A local energy with a node for a hindered plane rotor

A plane rotor has H = −d²/dθ² + V with V = 4 cos 2θ + (1/4) cos 3θ, on 2π-periodic functions and in units of its rotational constant. E₀ < E₁ < … are its levels among states even in θ. Bound the excited level E₁.

Bounds are rounded outwards (lower ones down, upper ones up). Gaps and percentages come from the rounded numbers as printed.

With c = cos θ ∈ [−1, 1], V = c³ + 8c² − 3c/4 − 4.

Let ξ = P exp(−∫W dθ) have one node in 0 < θ < π. States that vanish at ξ's node form a subspace of codimension one, on which Barta's argument works on each side, so E₁ ≥ inf U with U = Hξ/ξ = V + W′ − W² + (2WP′ − P″)/P. W is chosen to cancel the pole, and primes mean d/dθ.

Take P = c and W = (−c²/3 − 2c) sin θ. Then
  2WP′ − P″ = −2c⁴/3 − 4c³ + 2c²/3 + 5c = (−2c³/3 − 4c² + 2c/3 + 5)c
  V + W′ − W² = c⁶/9 + 4c⁵/3 + 35c⁴/9 − 4c³/3 − c/12 − 2
  U = c⁶/9 + 4c⁵/3 + 35c⁴/9 − 2c³ − 4c² + 7c/12 + 3
  U − 2927/1536 = (c − 3/4)²[(1/9)(c² + 27c/4 + 33/8)² + (7/72)(c + 3/7)² + 1/336] + (59/768)(c − 1/2)² ≥ 0
so E₁ ≥ 2927/1536 > 1.90.

Upper bound. The eigenvalues of H on any two-dimensional subspace, its Ritz values, lie above E₀ and E₁ in turn. Take φ = 1 and the orthogonal χ = c. Matrix elements are taken as (g, Hh) = ∫(g′h′ + Vgh). Averaging over the normalized measure, ⟨cⁿ⁺²⟩/⟨cⁿ⟩ = (n + 1)/(n + 2) and odd moments vanish, so ⟨c²⟩ = 1/2 and ⟨c⁴⟩ = 3/8. Then
  (φ, Hφ) = ⟨c³ + 8c² − 3c/4 − 4⟩ = 4 − 4 = 0
  (φ, Hχ) = ⟨c⁴ + 8c³ − 3c²/4 − 4c⟩ = 3/8 − 3/8 = 0
  (χ, Hχ) = ⟨c⁵ + 8c⁴ − 3c³/4 − 5c² + 1⟩ = 3 − 5/2 + 1 = 3/2
  ‖χ‖² = ⟨c²⟩ = 1/2
The Ritz values solve E(E − 3) = 0, so E₀ ≤ 0 and E₁ ≤ 3.

So 1.90 ≤ E₁ ≤ 3.00, a gap of 28% of the spacing E₁ − E₀ (3.90). Numerically (uncertified) E₁ ≈ 2.379. On the same scale the lower bound misses it by 12%, and the upper by 16%.